The band edge of a layered potential

(a) A particle on the line has H = −d²/dx² + V (ħ²/2m = 1). V is periodic, and each period has layers of widths w = (1, 1, 1/4) and heights h = (0, 2, 1). Enclose the bottom E₀ of the spectrum.
(b) As in (a), with h = (0, 6, 1).
(c) As in (a), with h = (0, 10, 1).

Bounds are rounded outwards (lower ones down, upper ones up), the free gap is rounded down, and the rank-one test's sum is rounded up. Percentages come from the rounded numbers as printed.

(a) The bottom belongs to a periodic function, and H ≥ V + W′ − W² for any W. The mean of V is μ = (2 + 1/4)/(9/4) = 1, an upper bound. With W′ = μ − V, W passes the interfaces at 0, 1, 0, 0 plus a constant, so centring it gives E₀ ≥ 1 − (1/2)² = 3/4 = 0.75.

On one period −d²/dx² ≥ Δ(1 − |1⟩⟨1|), with Δ ≤ 4π²/(Σw)², the free gap, and |1⟩ the normalized constant. By Cauchy–Schwarz, H ≥ E if E < Δ and Σw/(h + Δ − E) ≤ Σw/Δ. Here 64π²/81 > 15/2 = Δ, and E = 22/25 passes the rank-one test: 50/331 + 50/431 + 25/762 ≤ 0.29988 ≤ 3/10. So E₀ ≥ 22/25 = 0.88.

For an upper bound let g be periodic with mean zero and g″ = V − μ, so that ∫Vg = −∫g′². At depth t in each layer, the first-order correction is
  g = 1/18 + 4t/9 − t²/2: ∫g′² = 7/81, ∫g² = 17/1215
  g = t²/2 − 5t/9: ∫g′² = 7/81, ∫g² = 17/1215
  g = 4t/9 − 1/18: ∫g′² = 4/81, ∫g² = 1/3888
In all ∫g′² = 2/9, ∫g² = 61/2160 and ∫(V − μ)g² = 0. So 1 + g gives E₀ ≤ 1 + (−2/9)/(9/4 + 61/2160) = 4441/4921 < 0.90246.

So 0.88000 ≤ E₀ ≤ 0.90246, a gap of 23% of the depth below V's mean (0.0976). Numerically (uncertified) E₀ ≈ 0.902364. On the same scale the lower bounds 0.75000 and 0.88000 miss it by 156% and 23%, and the upper bounds 1.00000 and 0.90246 by 100% and 0.098%.

(b) The mean of V is μ = (6 + 1/4)/(9/4) = 25/9, an upper bound. With W′ = μ − V, W passes the interfaces at 0, 25/9, −4/9, 0 plus a constant, so centring it gives E₀ ≥ 25/9 − (29/18)² = 59/324 > 0.182.

Here 64π²/81 > 15/2 = Δ, and E = 11/6 passes the rank-one test: 3/17 + 3/35 + 3/80 ≤ 0.29969 ≤ 3/10. So E₀ ≥ 11/6 > 1.833.

At depth t in each layer, the first-order correction is
  g = 25/108 + 10t/9 − 25t²/18: ∫g′² = 175/243, ∫g² = 475/3888
  g = −5/108 − 5t/3 + 29t²/18: ∫g′² = 211/243, ∫g² = 2567/19440
  g = −11/108 + 14t/9 − 8t²/9: ∫g′² = 109/243, ∫g² = 287/77760
In all ∫g′² = 55/27, ∫g² = 1337/5184 and ∫(V − μ)g² = 58/729. So 1 + (4/5)g gives E₀ ≤ 25/9 + (−88/45 + 928/18225)/(9/4 + 1337/8100) = 58367/29343 < 1.990.

So 1.833 ≤ E₀ ≤ 1.990, a gap of 20% of the depth below V's mean (0.798). Numerically (uncertified) E₀ ≈ 1.9796. On the same scale the lower bounds 0.182 and 1.833 miss it by 225% and 18%, and the upper bounds 2.778 and 1.990 by 100% and 1.3%.

(c) The mean of V is μ = (10 + 1/4)/(9/4) = 41/9, an upper bound. With W′ = μ − V, W passes the interfaces at 0, 41/9, −8/9, 0 plus a constant, so centring it gives E₀ ≥ 41/9 − (49/18)² = −925/324 > −2.855, no better than min V.

Here 64π²/81 > 15/2 = Δ, and E = 23/10 passes the rank-one test: 5/26 + 5/76 + 5/124 ≤ 0.2985 ≤ 3/10. So E₀ ≥ 23/10 = 2.3.

At depth t in each layer, the first-order correction is
  g = 11/27 + 16t/9 − 41t²/18: ∫g′² = 481/243, ∫g² = 1643/4860
  g = −5/54 − 25t/9 + 49t²/18: ∫g′² = 601/243, ∫g² = 601/1620
  g = −4/27 + 8t/3 − 16t²/9: ∫g′² = 304/243, ∫g² = 29/2430
In all ∫g′² = 154/27, ∫g² = 292/405 and ∫(V − μ)g² = 1594/3645. So 1 + (3/4)g gives E₀ ≤ 41/9 + (−385/72 + 797/3240)/(9/4 + 73/180) = 1889/717 < 2.635.

So 2.300 ≤ E₀ ≤ 2.635, a gap of 17% of the depth below V's mean (1.94). Numerically (uncertified) E₀ ≈ 2.6175. On the same scale the lower bounds −2.855 and 2.300 miss it by 282% and 16%, and the upper bounds 4.556 and 2.635 by 100% and 0.90%.